Closed-form bounds for a C₂₂H₁₆ hydrocarbon with four hexagons in the Hubbard model

The molecule is C₂₂H₁₆, with the SMILES C=Cc1ccc(-c2cc3ccccc3c3ccccc23)cc1. Its 22 carbons, numbered in that order, have one π orbital each, and the 25 bonds are 1–2–…–20, 21–22, 3–22, 6–21, 7–20, 9–14 and 15–20. The Hamiltonian is H = −t Σ hᵢⱼ + U Σ nᵢ↑nᵢ↓, where hᵢⱼ = Σσ (c†ᵢσ cⱼσ + h.c.) hops along a bond. Here t = 1 and U = 2, so energies are in units of t.

We bracket E₀, the lowest energy of this finite lattice model with 22 π electrons, from the bond graph and its spectrum. Working figures are rounded, while bounds come from interval arithmetic.

Bounds are rounded outwards (lower ones down, upper ones up), and working figures to the nearest. Gaps and percentages come from the printed bounds.

The graph is bipartite, with the 11 atoms 1, 3, 5, 7, 9, 11, 13, 15, 17, 19 and 21 on one sublattice and 11 on the other, so by Lieb's theorem the ground state has spin 0. Its adjacency matrix A has no zero eigenvalues, and the eigenvalues are ±x, where y = x² solves y¹¹ − 25y¹⁰ + 265y⁹ − … − 100 = 0. So x = 2.5011, 2.1866, 1.9537, 1.7374, 1.3405, 1.2837, 1.1277, 1, 0.7971, 0.7471 and 0.4661. Dropping the repulsion gives E₀ ≥ −2Σx ≥ −30.283.

At half filling the repulsion equals Σ(nᵢ − 1)². Give each atom all of its repulsion and half of each hop. Its d neighbours act as one orbital with hopping √d/2, so that star's lowest energy is 0.5 − √(0.25 + d). With one of degree 1, 14 of degree 2 and seven of degree 3, E₀ ≥ −0.6181 − 14×1.0000 − 7×1.3028 = −23.7377.

Langer and Mattis's bound splits H − 11 by spin, into two copies of Tσ + 0.5Σsᵢ(nᵢσ − ½), where Tσ is one spin's hopping and sᵢ = 2nᵢ,−σ − 1 = ±1 is conserved. With s the diagonal matrix of those signs, each is at least −½tr√(A² + 0.25 − 0.5(As + sA)). Changing sign on one sublattice reverses only the last term, so by concavity it can be dropped:
E₀ ≥ 11 − tr√(A² + 0.25) ≈ 11 − 2(2.5506 + 2.2430 + 2.0167 + 1.8079 + 1.4307 + 1.3776 + 1.2336 + 1.1180 + 0.9409 + 0.8990 + 0.6836) = −21.6032, and the certified bound is E₀ ≥ −21.604.

From above, the free determinant has double occupancy 1/4 on each atom, so E₀ ≤ 11 − 2Σx ≤ −19.282.

The free determinant Φ can also be mixed with Σ(nᵢ↑ − ½)(nᵢ↓ − ½)Φ. Φ's bond orders pᵢⱼ = (sign A)ᵢⱼ are 0.906 (1–2), 0.414 (2–3), 0.600 (3–4), 0.694 (4–5), 0.603 (5–6), 0.393 (6–7), 0.710 (7–8), 0.465 (7–20), 0.521 (8–9), 0.570 (9–10), 0.536 (9–14), 0.707 (10–11), 0.622 (11–12), 0.699 (12–13), 0.594 (13–14), 0.456 (14–15), 0.591 (15–16), 0.549 (15–20), 0.701 (16–17), 0.625 (17–18), 0.702 (18–19) and 0.586 (19–20) up to symmetry. Before rounding, they have Σp⁴ = 4.144 over all pairs and Σp³ = 6.101 over bonds. By Wick's theorem the new state has norm² v = (22 + 2×4.144)/16 = 1.893, and lies (30.282 + 2×6.101)/(4v) = 5.611 above Φ. This two-state mixture has about −19.282 + 2.8055 − √(2.8055² + 4v), and gives E₀ ≤ −20.406.

With the two-state mixture, −21.604 ≤ E₀ ≤ −20.406, a gap of 5.9% of that state's binding energy from separate atoms. Redoing the closed-form constructions at other U gives:

U | E₀ ≥ | ≤ free determinant | ≤ two-state mixture | gap to the best of these
0.25 | −28.947 | −28.907 | −28.928 | 0.066%
0.5 | −27.689 | −27.532 | −27.615 | 0.27%
1 | −25.398 | −24.782 | −25.101 | 1.2%
3 | −18.643 | −13.782 | −15.967 | 17%
4 | −16.298 | −8.282 | −11.654 | 40%